The mixture A₅B₄C₂ in a two-dimensional trap, with Gaussian forces

Five bosons A of mass 1, four bosons B of mass 3 and two bosons C of mass 6 move in ℝ², each with p²/2m + ½mx² (ħ = ω = 1). A pair at distance r has V = −0.4 exp(−r²/4) for AA, V = −0.8 exp(−r²/4) for AB, V = −0.8 exp(−r²/4) for AC, V = 0.4 exp(−r²/4) for BB, V = −0.8 exp(−r²/4) for BC and V = 0.4 exp(−r²/4) for CC. E is the ground-state energy.

Bounds, including those on the pairs' levels, are rounded outwards (lower ones down, upper ones up). The gap and percentages come from the printed numbers.

The total mass is 5 + 12 + 12 = 29. Post's identity makes H − 1 a sum of pair terms ½wp² + ½kr² + V, with k = mm′/29 and w = (m + m′)²/(29mm′). Bazley's projection certifies their levels.
pair | number | k | w | √(wk) | first order | level ≥
AA | 10 | 1/29 | 4/29 | 0.06897 | 0.0690 − 0.2667 | −0.2347
AB | 20 | 3/29 | 16/87 | 0.1379 | 0.1379 − 0.6000 | −0.5136
AC | 10 | 6/29 | 49/174 | 0.2414 | 0.2414 − 0.6194 | −0.4086
BB | 6 | 9/29 | 4/29 | 0.2069 | 0.2069 + 0.3429 | 0.5426
BC | 8 | 18/29 | 9/58 | 0.3103 | 0.3103 − 0.7111 | −0.4093
CC | 1 | 36/29 | 4/29 | 0.4138 | 0.4138 + 0.3692 | 0.7819
So E ≥ 1 − 10 × 0.2347 − 20 × 0.5136 − 10 × 0.4086 + 6 × 0.5426 − 8 × 0.4093 + 0.7819 = −14.9419.

The internal kinetic energy of A₅, B₄ and C₂ can be reshared, since any normalized mix of pᵢ − P/N, pⱼ − P′/N′ and two species' relative momentum is conjugate to r, with P and P′ their total momenta. A share s from N bosons of total mass M gives like pairs w = 4s/M, and n unlike pairs √w = Σ√(s(N − 1)²/Mn) + √((M + M′)²/29MM′n). A gives 0.24 (was 5/29) to AA, 0.46 (was 12/29) to AB and 0.3 (was 12/29) to AC; B gives 0.43 (was 5/29) to AB, 0.14 (was 12/29) to BB and 0.43 (was 12/29) to BC; C gives 0.29 (was 5/29) to AC, 0.46 (was 12/29) to BC and 0.25 (was 12/29) to CC (1.0 s to optimize).
pair | w, rounded down | √(wk) | first order | level ≥
AA | 0.24 × 4/5 ≥ 0.19200 | 0.08137 | 0.0814 − 0.2516 | −0.2079
AB | [√(0.46 × 4/25) + √(0.43 × 3/80) + √(289/34800)]² ≥ 0.23951 | 0.1574 | 0.1574 − 0.5795 | −0.4760
AC | [√(0.3 × 8/25) + √(0.29 × 1/120) + √(289/17400)]² ≥ 0.23802 | 0.2219 | 0.2219 − 0.6308 | −0.4387
BB | 0.14 × 1/3 ≥ 0.046666 | 0.1203 | 0.1203 + 0.3646 | 0.4793
BC | [√(0.43 × 3/32) + √(0.46 × 1/96) + √(1/58)]² ≥ 0.16104 | 0.3162 | 0.3162 − 0.7096 | −0.4021
CC | 0.25 × 1/3 ≥ 0.083333 | 0.3216 | 0.3216 + 0.3757 | 0.6964
Now E ≥ 1 − 10 × 0.2079 − 20 × 0.4760 − 10 × 0.4387 + 6 × 0.4793 − 8 × 0.4021 + 0.6964 = −14.6306.

From above take exp(−½Σar²), with a = 0.075 for AA, 0.2 for AB, 0.32 for AC, 0.27 for BB, 0.78 for BC and 1.2 for CC. A pair has ⟨r²⟩ = R and ⟨exp(−r²/4)⟩ = (1 + R/4)^(−1), where R is its resistance in a network of conductances a. Modes within A have stiffness 5 × 0.075 + 4 × 0.2 + 2 × 0.32 = 1.815, within B have stiffness 5 × 0.2 + 4 × 0.27 + 2 × 0.78 = 3.64 and within C have stiffness 5 × 0.32 + 4 × 0.78 + 2 × 1.2 = 7.12. Energies are rounded up.
pair | R | (1/2)a(1/m + 1/m′) | (1/2)kR | ⟨V⟩ | all such pairs
AA | 2/1.815 ≈ 1.10193 | 0.075000 | 0.018999 | −0.313606 | −2.196070
AB | (4/5)/1.815 + (3/4)/3.64 + 1/6.1153 ≈ 0.81034 | 0.133334 | 0.041915 | −0.665233 | −9.799680
AC | (4/5)/1.815 + (1/2)/7.12 + 1/5.6375 ≈ 0.68838 | 0.186667 | 0.071212 | −0.682538 | −4.246590
BB | 2/3.64 ≈ 0.54945 | 0.090000 | 0.085260 | 0.351691 | 3.161706
BC | (3/4)/3.64 + (1/2)/7.12 + 1/8.017778 ≈ 0.400992 | 0.195000 | 0.124446 | −0.727108 | −3.261296
CC | 2/7.12 ≈ 0.2809 | 0.200000 | 0.174352 | 0.373754 | 0.748106
With the centre of mass, E ≤ −14.5938.

So −14.6306 ≤ E ≤ −14.5938. The gap 0.0368 is 0.12% of the trial state's Σ|⟨V⟩| = 31.6, and resharing closed 89% of Post's. Gaussians of the unrounded widths overshoot the reshared levels by totals of 0.0042 for AA, 0.0093 for AB, 0.0026 for AC, 0.0007 for BB, 0.0019 for BC and under 0.0001 for CC, leaving 0.0181 for the trial state's extra kinetic energy and rounding. Attraction wins, as E is below the free 11. Without the trap this state has internal energy −19.015 or less, so some of the atoms bind by themselves.

Changing only AB gives:
V for AB | A's share to AB | Post | reshared | upper
0.8 exp(−r²/4) | 0.11 | 7.056 | 7.644 | 10.594
−0.4 exp(−r²/4) | 0.35 | −8.232 | −8.020 | −8.000
−1.6 exp(−r²/4) | 0.6 | −28.924 | −28.192 | −28.098